Two strictly correlated electrons in a dome-shaped cloud with a dome-shaped core

In continuous three-dimensional space, two electrons have a density ρ that is the sum of a part ∝ (1 − r²/4)^(3/2) for r < 2, holding 0.5, and a part ∝ (1 − r²/100) for r < 10, holding 1.5. Pairs at distance d repel with w = exp(−d/5)/d. V is the least mean repulsion of any plan, a joint distribution of the two positions with density ρ.

Bounds on the repulsion are rounded outwards (lower ones down, upper ones up). Gaps come from the printed numbers.

The distance is at most r₁ + r₂, with equality on opposite sides of the centre. Its mean is therefore at most ∫rρ ≈ 0.5·1.164 + 1.5·6.25 = 9.957, and as w is falling and convex, V ≥ w(∫rρ) ≥ 0.0137. Convexity also makes it best to match small radii with large ones, since swapping partners brings two distances closer together whenever one pair has both larger radii. With N(r) the mean number within r, the optimal plan has N(r₁) = t and N(r₂) = 2 − t, for t uniform in (0, 1). The two radii meet at r = 5.45.

To bound its energy, cut t into K equal slices. Since w is convex, a pair's mean repulsion in a slice is at least w at its mean distance (Jensen), and at most the chord of w there, drawn across all distances that the positions' ranges allow (w at the least, if they are unbounded). For K = 5, with the chords from unrounded radii:
t | inner radius | outer radius | mean distance | repulsion ≥ | ≤
0 to 0.2 | 0 to 1.07 | 8.48 to 10.0 | 0.774 + 9.02 | 0.01439 | 0.01566
0.2 to 0.4 | 1.07 to 1.49 | 7.69 to 8.48 | 1.28 + 8.07 | 0.01648 | 0.01681
0.4 to 0.6 | 1.49 to 3.05 | 6.97 to 7.69 | 1.994 + 7.328 | 0.01662 | 0.01765
0.6 to 0.8 | 3.05 to 4.50 | 6.25 to 6.97 | 3.849 + 6.612 | 0.01179 | 0.01250
0.8 to 1 | 4.50 to 5.45 | 5.45 to 6.25 | 4.997 + 5.859 | 0.01050 | 0.01089

Averaging over the slices, with the last upper bound standing for V in gap/V:
K | V ≥ | V ≤ | gap/V | time
1 | 0.0137 | 0.0352 | 154% | <0.01 s
2 | 0.0138 | 0.0188 | 36% | <0.01 s
5 | 0.013956 | 0.014702 | 5.3% | 0.01 s
20 | 0.013984 | 0.014038 | 0.39% | 0.03 s
100 | 0.01398629 | 0.01398882 | 0.018% | 0.1 s
500 | 0.013986389 | 0.013986522 | 0.00095% | 0.5 s

The dual certificate is the Kantorovich potential u, with u′(r) = w′(r + f), where f is the partner's radius, and u(∞) = 0. Then u(r₁) + u(r₂) − w(d) is greatest on the plan, where it equals 0.0549, so V = ∫ρu − 0.0549. Uncertified values:
r | N(r) | f | w(r + f) | u(r) | u(f)
0.36 | 0.010 | 9.70 | 0.0133 | 0.0535 | 0.0147
0.63 | 0.049 | 9.30 | 0.0138 | 0.0524 | 0.0164
0.95 | 0.150 | 8.71 | 0.0150 | 0.0510 | 0.0189
1.3 | 0.311 | 8.02 | 0.0166 | 0.0493 | 0.0222
1.6 | 0.447 | 7.52 | 0.0177 | 0.0477 | 0.0249
3 | 0.596 | 6.99 | 0.0136 | 0.0409 | 0.0276
4.2 | 0.748 | 6.44 | 0.0112 | 0.0365 | 0.0296
5 | 0.898 | 5.87 | 0.0105 | 0.0340 | 0.0314
5.7 | 1.059 | 5.20 | 0.0104 | 0.0319 | 0.0334
6.6 | 1.296 | 3.91 | 0.0116 | 0.0290 | 0.0375
7.7 | 1.603 | 1.48 | 0.0174 | 0.0239 | 0.0484
8.7 | 1.848 | 0.956 | 0.0150 | 0.0190 | 0.0510